From D towards DQG, one inequality at a time: sextet WF, (7e, 7o)

The bond length is set to 1.90 Å. H is the Coulomb Hamiltonian of 7 electrons in the 7 natural orbitals of a ⁶A₁ CASSCF/def2-SVP (core potential on W) solution, with 8 inner orbitals (4 a₁, 2 b₁, 2 b₂) kept full. This finite model is defined by its integrals in double precision, and its lower bounds say nothing about the continuum.

Orbitals (C2v labels; main atomic weights; outer means beyond the valence shells):
1 (a₁): σ on F; F 2p 80%, W 5d 10%
2 (a₁), 3 (a₂): W 5dδ
4 (b₁), 5 (b₂): W 5dπ
6 (a₁): σ on W; W 6s 81%, W 5d 16%
7 (a₁): partly outer σ

The determinant Φ with occupations |2111110⟩ and unpaired spins up lies at −165.7474 hartree. E is H's lowest sextet eigenvalue, in millihartree (mEh) from there, and −E will be called the correlation energy. Starting from the D lower bound, how much does each short violated inequality of type Q or G buy?

Energy bounds are rounded outwards (lower ones down, upper ones up). The gaps and percentages that follow come from the printed numbers, and are rounded up where marked ≤.

⟨H⟩ is linear in the one- and two-electron density matrices (the moments), so its minimum under conditions that every state obeys is a lower bound, here certified in interval arithmetic. The minimizing moments are called the optimum. With annihilators a, occupations n = a†a and their total N, ⟨B†B⟩ ≥ 0 for any linear combination B of monomials aa (D), a†a† (Q) or a†a (G). With S_z = S = 5/2, the sum rules are ⟨X(N↑ − 6)⟩ = ⟨X(N↓ − 1)⟩ = ⟨XS₊⟩ = 0 for X = 1 or a†a.

Full CI (18 ⁶A₁ functions) gives a state Ψ with the leading weights |2111110⟩ 0.992, |0111112⟩ 0.0073, |1111111⟩ 0.00033 and occupations 1.985, 1.000, 1.000, 1.000, 1.000, 1.000, 0.015. Ψ proves E ≤ −17.7988 and is numerically exact, so a lower bound's gap to that is its own slack. D gives E ≥ −2827.8, a gap of 15788% of the correlation energy, and DQG gives E ≥ −17.7989 (≤ 0.00057%, in 0.2 s). Each step below finds a few monomials that expose a violation in the last optimum, imposes the condition on all their combinations (a small block of its matrix), and minimizes again. Progress is given as a share of the way from D to DQG. Moments are uncertified, and those of the D optimum include the occupations 3.325, 1.748, 1.751, 0.000, 0.000, 0.003, 0.172.

Step 1. The optimum violates G on orbitals 1 [σ on F] and 3 [W 5dδ]. For B = a†₁↑a₃↑, B†B = (1−n₁↑)n₃↑ = n₃↑ − n₁↑n₃↑ has the mean 0.007 in Ψ, but −5.632 in that optimum. Then E ≥ −2827.8, with no visible gain.

Step 2. The optimum violates G on orbitals 1 [σ on F] and 2 [W 5dδ]. For B = a†₂↑a₁↑, B†B = n₁↑(1−n₂↑) = n₁↑ − n₁↑n₂↑ has the rounded mean 0.000 in Ψ, but −11.403 in that optimum. Then E ≥ −2446.6, up by 381.2, and 14% of the way.

Step 3. The optimum violates G on orbitals 1 [σ on F] and 5 [W 5dπ]. For B = a†₁↑a₅↑, B†B = (1−n₁↑)n₅↑ = n₅↑ − n₁↑n₅↑ has the mean 0.007 in Ψ, but −4.541 in that optimum. Then E ≥ −2446.5, up by 0.1, and 14% of the way.

Step 4. The optimum violates G on orbitals 1 [σ on F] and 4 [W 5dπ]. For B = a†₁↑a₄↑, B†B = (1−n₁↑)n₄↑ = n₄↑ − n₁↑n₄↑ has the mean 0.007 in Ψ, but −9.081 in that optimum. Then E ≥ −2404.1, up by 42.4, and 15% of the way.

Step 5. The optimum violates G on orbitals 1 [σ on F] and 6 [σ on W]. For B = a†₁↑a₆↑, B†B = (1−n₁↑)n₆↑ = n₆↑ − n₁↑n₆↑ has the mean 0.007 in Ψ, but −9.141 in that optimum. Then E ≥ −915.5, up by 1488.6, and 68% of the way.

Step 6. The optimum violates G on orbitals 3 [W 5dδ] and 6 [σ on W]. For B = a†₃↑a₆↑, B†B = (1−n₃↑)n₆↑ = n₆↑ − n₃↑n₆↑ has the rounded mean 0.000 in Ψ, but −5.993 in that optimum. Then E ≥ −845.1, up by 70.4, and 71% of the way.

Step 7. The optimum violates G on orbitals 3 [W 5dδ], 4, 5 [W 5dπ] and 6 [σ on W]. Take B₁ = a†₅↑a₃↑ and B₂ = a†₄↑a₆↑.
rounded mean of | Ψ | after step 6
B₁†B₁ = n₃↑(1−n₅↑) = n₃↑ − n₃↑n₅↑ | 0.000 | −0.285
B₂†B₂ = (1−n₄↑)n₆↑ = n₆↑ − n₄↑n₆↑ | 0.000 | −0.617
B₁†B₂ = a†₃↑a₅↑a†₄↑a₆↑ = a†₃↑a†₄↑a₆↑a₅↑ | 0.000 | 1.637
The last column's −0.617 for B₂ is already impossible, and the cross term makes it worse. For B = B₁ − B₂, ⟨B†B⟩ = −0.285 − 0.617 − 2×1.637 = −4.176, against 0.000 in Ψ. Then E ≥ −831.3, up by 13.8, and 71% of the way.

Step 8. The optimum violates G on orbitals 5 [W 5dπ] and 6 [σ on W]. For B = a†₆↑a₅↑, B†B = n₅↑(1−n₆↑) = n₅↑ − n₅↑n₆↑ has the rounded mean 0.000 in Ψ, but −3.845 in that optimum. Then E ≥ −814.6, up by 16.7, and 72% of the way.

Step 9. The optimum violates G on orbitals 3 [W 5dδ] and 4 [W 5dπ]. For B = a†₃↑a₄↑, B†B = (1−n₃↑)n₄↑ = n₄↑ − n₃↑n₄↑ has the rounded mean 0.000 in Ψ, but −3.170 in that optimum. Then E ≥ −784.7, up by 29.9, and 73% of the way.

Step 10. The optimum violates G on orbitals 4, 5 [W 5dπ]. For B = a†₅↑a₄↑, B†B = n₄↑(1−n₅↑) = n₄↑ − n₄↑n₅↑ has the rounded mean 0.000 in Ψ, but −1.412 in that optimum. Then E ≥ −757.9, up by 26.8, and 74% of the way.

Some later steps, taken in the same way:
step | type | the block's lowest eigenvalue | E ≥ | of the way | gap over −E
15 | Q | −0.66 | −290.6 | 90% | 1533%
20 | G | −0.97 | −229.5 | 92% | 1189%
30 | G | −0.77 | −197.4 | 94% | 1009%
40 | G | −0.30 | −68.2 | 98% | 283%

At step 10, withdrawing the block of step 1, 2, 3, 4, 5, 6, 7, 8, 9 or 10 would cost 2068.9, 2069.9, 1688.2, 1688.2, 1646.2, 157.6, 87.2, 73.4, 56.7 or 26.8 mEh. After step 40, the whole matrices still have an eigenvalue of −0.38 in Q and −0.65 in G.